Proving the ground-state spin of an eight-site piece of the triangular lattice as a site energy varies

The sites, with one orbital each, lie on a triangular grid:

   1   2
 3   4   5   6
       7   8

The 13 nearest-neighbour bonds are 1–2, 3–4–5–6, 7–8, 1–3, 1–4, 2–4, 2–5, 4–7, 5–7, 5–8 and 6–8. The Hamiltonian is H = −t Σ hᵢⱼ + U Σ nᵢ↑nᵢ↓, where hᵢⱼ = Σσ (c†ᵢσ cⱼσ + h.c.) hops along a bond. Here t = 1 and U = 12, so energies are in units of t.

Let H(λ) be this Hamiltonian with the energy of sites 3 and 6 raised by λ. E(S) is the finite model's lowest energy with six electrons and total spin S. Which spin is lowest at each point of 1.5 ≤ λ ≤ 5?

Lower bounds are rounded down, intervals where the spin is proved are rounded inwards, and those that contain a crossing outwards. Percentages come from the printed intervals.

Values on a grid prove nothing in between, but each E is a minimum of functions linear in λ, and so is concave. It therefore lies above the chord through any two lower bounds, between their points, and below the straight line ⟨H(λ)⟩ of any one trial state, whose slope is that state's occupation of the shifted sites. The lower bounds below come from verified Cholesky factorizations (the numbers of multiplets are 1176 for S = 0 and 1512 for S = 1; 12 s in all), and the lines from the lowest state at each point, rounded upwards.

λ | E(0) ≥ | line above E(0) | E(1) ≥ | line above E(1) | other spins ≥
1.5 | −4.5867 | −6.4002 + 1.2091λ | −4.6464 | −6.4596 + 1.2089λ | −3.5942
2 | −4.0416 | −5.9835 + 0.971λ | −4.0940 | −6.0941 + 1.0002λ | −3.0868
2.5 | −3.6126 | −5.4903 + 0.7512λ | −3.6447 | −5.6456 + 0.8005λ | −2.6975
2.75 | −3.4368 | −5.2423 + 0.6566λ | −3.4560 | −5.4091 + 0.7103λ | −2.5419
3 | −3.2833 | −5.0036 + 0.5735λ | −3.2889 | −5.1742 + 0.6285λ | −2.4081
3.1 | −3.2275 | −4.9117 + 0.5434λ | −3.2275 | −5.0821 + 0.5983λ | −2.3598
3.2 | −3.1746 | −4.8222 + 0.515λ | −3.1692 | −4.9913 + 0.5695λ | −2.3143
3.5 | −3.0318 | −4.5691 + 0.4393λ | −3.0103 | −4.7302 + 0.4915λ | −2.1923
4 | −2.8381 | −4.2005 + 0.3407λ | −2.7920 | −4.3391 + 0.3868λ | −2.0279
5 | −2.5663 | −3.6451 + 0.2158λ | −2.4805 | −3.727 + 0.2494λ | −1.7967

The lines above E(0) from λ = 4 and 5 meet at λ ≈ 4.4468, at a height of −2.6855. The nearest rival chord, under E(1), is at −2.6528 there and clears both ends too, so S = 0 on that whole interval. Between λ = 2.75 and 3, the chord under E(0) minus the line −5.4091 + 0.7103λ above E(1) goes from 0.018975 to −0.0051, which gives S = 1 from 2.75 up to 2.947. Between λ = 3.5 and 3.2, the chord under E(1) minus the line −4.5691 + 0.4393λ above E(0) goes from 0.02125 to −0.00586, which gives S = 0 from 3.5 down to 3.265. The points were chosen one at a time, each near the middle of a long stretch that was still open. Using every interval's chords and the lines from its two ends, they decide this much:

point added | proved | share of the range left open
1.5 and 5 | S = 1 on (1.5, 1.59); S = 0 on (4.79, 5) | 91%
3 | S = 1 on (1.5, 1.67) and (2.98, 3.02); S = 0 on (4.55, 5) | 81%
4 | S = 1 on (1.5, 1.67) and (2.98, 3.02); S = 0 on (3.71, 5) | 57%
2.5 | S = 1 on (1.5, 1.75), (2.32, 2.72) and (2.83, 3.02); S = 0 on (3.71, 5) | 39%
3.5 | S = 1 on (1.5, 1.75), (2.32, 2.72) and (2.83, 3.04); S = 0 on (3.32, 5) | 27%
2 | S = 1 on (1.5, 2.72) and (2.83, 3.04); S = 0 on (3.32, 5) | 11%
3.2 | S = 1 on (1.5, 2.72) and (2.83, 3.06); S = 0 on (3.15, 5) | 5.7%
2.75 | S = 1 on (1.5, 3.06); S = 0 on (3.15, 5) | 2.6%
3.1 | S = 1 on (1.5, 3.096); S = 0 on (3.109, 5) | 0.37%

The triplet and the singlet cross somewhere in 3.096 ≤ λ ≤ 3.109. At λ = 3.1 their lines' slopes are 0.5983 and 0.5434, so raising λ favours the singlet.